O(3) quantum rotors on the body-centred cubic lattice

Each site of the infinite body-centred cubic lattice has a unit vector n with 3 components, whose squared angular momentum L² has levels l(l + 1). A site has 8 neighbours.
H = ½ Σ L_i² − 3 Σ_⟨ij⟩ n_i·n_j.
Bound the ground-state energy per site, e.

Bounds are rounded outwards (lower ones down, upper ones up). Gaps come from the printed bounds.

Write the coupling as −12n·γn, where the matrix γ has 1/8 on bonds. Then −1 ≤ γ ≤ 1, and dropping L² gives e ≥ −12. Next give each bond the share |γ_ij| of its ends' kinetic energy. Its ground state is rotation invariant, and there it is |γ_ij| times the pendulum L² − 24 cos θ, with cos θ = n_i·n_j, which is tridiagonal on the zonal harmonics C_l, since cos θ C_l = ((l + 1)C_(l+1) + l C_(l−1))/(2l + 1). Its off-diagonal entries are negative, so putting any positive numbers in place of the C_l bounds it by the least ratio of a row's value to its C_l. Successive ratios C_l/C_(l−1) = 0.733, 0.542, 0.407, 0.311, 0.246, 0.238, 1, 1, … give at least −17.6. The shares add up to ½ per site, so e ≥ −8.800.

Completing a square gives L_i² ≥ div F_i − F_i² for any tangent field F_i. For a matrix B = b(γ), let F_i be the part of (Bn)_i tangent to the sphere, and s = n_i·(Bn)_i. Then L_i² ≥ 2(B_ii − s) + s² − (Bn)_i², and s² − 2s ≥ −1. What is left of H is a quadratic form in unit vectors, which its extreme eigenvalue bounds, so
e ≥ tr b − 1/2 − ½ max(b² + 24γ),
with the trace taken per site and the maximum over −1 ≤ γ ≤ 1. Closed walks give tr γ² = 8/8² = 1/8, tr γ⁴ = 216/8⁴ and tr γ⁶ = 8000/8⁶, while tr γ = tr γ³ = tr γ⁵ = 0.
b = 3.75 − 3.2γ has tr b = 3.75 and b² + 24γ = 14.0625 + 10.24γ² ≤ 24.303, so e ≥ −8.902.
b = 4.88 − 2.79γ − 1.94γ² has tr b = 4.6375 and b² + 24γ = 23.8144 − 3.2304γ − 11.1503γ² + 10.8252γ³ + 3.7636γ⁴ ≤ 24.024, so e ≥ −7.875.
b = 4.9 − 2.44γ − 1.39γ² − 0.97γ³ has tr b = 4.72625 and b² + 24γ = 24.01 + 0.088γ − 7.6684γ² − 2.7228γ³ + 6.6657γ⁴ + 2.6966γ⁵ + 0.9409γ⁶ ≤ 24.011, so e ≥ −7.780.
The spherical model's b = √(24 − 24γ) has tr b ≥ 4.8057 by Gauss quadrature, so e ≥ −7.695, which is the spin-wave energy less 1/2, but for rounding and the error of that quadrature.

From above, independent rotors with |ψ|² = exp(κ cos θ) have ⟨cos θ⟩ = m(κ) = coth κ − 1/κ and energy ¼κm − 12m². At κ = 9.2, m = 0.891304 and e ≤ −7.483.

The table collects the lower bounds, by the degree of b. Gaps to −7.483 are relative to the best trial state's zero-point energy, −7.483 + 12 = 4.517.
method | e ≥ | gap | seconds
single bonds | −8.800 | 29% | –
degree 1 | −8.902 | 31% | 0.003
degree 2 | −7.875 | 8.7% | 0.008
degree 3 | −7.780 | 6.6% | 0.006
degree 5 | −7.717 | 5.2% | 0.01
degree 8 | −7.700 | 4.8% | 0.05
square root | −7.695 | 4.7% | 0.1
So −7.695 ≤ e ≤ −7.483. Second-order perturbation theory gives −(4 × 9)/6 ≈ −6.000, above a trial state. Spin waves give −12 + 4.806 ≈ −7.19, above a trial state.

With N components, the coupling scaled as N(N − 1), and the better lower bound's gap relative to the size of the upper bound:
N | factor | e ≥ (bonds) | e ≥ (square root) | e ≤ | state | gap
2 | 1/3 | −3.035 | −2.738 | −2.647 | product | 3.4%
5 | 10/3 | −28.62 | −24.46 | −23.88 | product | 2.4%
9 | 12 | −101.48 | −85.41 | −83.67 | product | 2.1%
16 | 40 | −335.60 | −280.17 | −274.92 | product | 1.9%
32 | 496/3 | −1380.00 | −1146.33 | −1126.07 | product | 1.8%